7 repelling beads joined by 8 springs

Classical beads a to g move in three dimensions. Each of the springs ab, ae, bc, be, cd, de, df, fg has the energy r²/2, and each of the 21 pairs of beads adds 1/r, r being their distance. Springs can cross. Enclose the lowest energy E₀.

Bounds are rounded outwards (lower ones down, upper ones up), the best c down, and energies in other dimensions up. Gaps come from the printed bounds.

For any w > 0, 1/r ≥ m(w) − wr²/2 with m = (3/2)w^(1/3), and equality at w = 1/r³. Giving each pair a weight w leaves Σ m(w) plus a quadratic form in the positions, with the matrix Ω = L − L(w), where L is the springs' graph Laplacian and L(w) that of the weights. So Ω ⪰ 0 proves E₀ ≥ Σ m(w).

Equal weights. The degrees are 2, 3, 2, 3, 3, 2, 1, and det(λ − L) = λ(λ⁶ − 16λ⁵ + 100λ⁴ − 308λ³ + 481λ² − 344λ + 77). Its lowest nonzero root, 0.3889, must cover the eigenvalue 7w of L(w), so w = 0.05555 (rounded down) and E₀ ≥ 12.01.

Paths. There are 8, 7, 4, 2 pairs at graph distances D = 1, 2, 3, 4. Try w = c/D³. By Cauchy–Schwarz a pair's r² is at most D times the sum of r² along a shortest path, so it loads each spring there by c/D², shared equally among such paths. The loads, divided by c, are
df: 1 + 3/4 + 4/9 + 2/16 = 2.3194
de: 1 + 3/4 + (5/2)/9 + (3/2)/16 = 2.1215
cd: 1 + 2/4 + (3/2)/9 + (1/2)/16 = 1.6979
fg: 1 + 1/4 + 2/9 + 2/16 = 1.5972
bc: 1 + 2/4 + (1/2)/9 + (1/2)/16 = 1.5868
ae: 1 + 1/4 + 1/9 + 1/16 = 1.4236
be: 1 + 1/4 + (1/2)/9 + (1/2)/16 = 1.3368
ab: 1 + 1/4 = 1.25
Loads up to 1 keep Ω ⪰ 0, so c ≈ 0.4311. The unrounded c gives m ≈ 1.1332, 0.5666, 0.3777, 0.2833 and E₀ ≥ 15.10. Testing Ω directly allows c = 0.5297, for 16.18.

Free weights. E is convex in the Gram matrix of the beads, so its minimum in 6 dimensions is easy to find, and its unrounded distances give the best w, here rounded down.
pairs | D | r | w | m
ab | 1 | 1.073 | 0.809 | 1.39768
ae | 1 | 1.121 | 0.709 | 1.33754
bc | 1 | 1.193 | 0.589 | 1.25737
be | 1 | 1.058 | 0.845 | 1.41811
cd | 1 | 1.229 | 0.538 | 1.21998
de | 1 | 1.361 | 0.396 | 1.10151
df | 1 | 1.379 | 0.38 | 1.08647
fg | 1 | 1.151 | 0.656 | 1.30334
ac | 2 | 2.180 | 0.0965 | 0.68802
ad | 2 | 2.447 | 0.0682 | 0.61285
bd | 2 | 1.883 | 0.149 | 0.79522
ce | 2 | 1.520 | 0.284 | 0.98597
cf | 2 | 2.444 | 0.0684 | 0.61345
dg | 2 | 2.530 | 0.0617 | 0.59272
ef | 2 | 2.643 | 0.0541 | 0.56731
af | 3 | 3.762 | 0.0187 | 0.39814
bf | 3 | 3.262 | 0.0288 | 0.45979
cg | 3 | 3.549 | 0.0223 | 0.42221
eg | 3 | 3.767 | 0.0187 | 0.39814
ag | 4 | 4.888 | 0.00856 | 0.30684
bg | 4 | 4.412 | 0.0116 | 0.33956
Ω has the diagonal 0.29, 0.568, 0.402, 1.407, 0.693, 0.794, 0.221, and exact elimination finds only the positive pivots 0.290, 0.442, 0.1, 0.162, 0.007, 0.009. So E₀ ≥ 17.3022. Weights of 14 digits (<0.01 s) give 17.310105, and with the best of 150 descents in 3D,
17.310105 ≤ E₀ ≤ 17.310106.

Relative to the upper bound, the gap is 31% with equal weights, 13% with paths, 6.5% with the best c and under 0.0001% with free weights. The relaxed optimum spans 2 dimensions (numerically), with Σx² = 18.6, 1.72 along its principal axes. In a ground state the form ½ Σ Ω_ij x_i·x_j of the 14-digit weights can't exceed their gap, 1×10⁻⁶. Past its lowest 3, the eigenvalues of that Ω exceed 0.34, so the squared distances from a plane sum to at most 6×10⁻⁶. In 1D the best found is 19.076.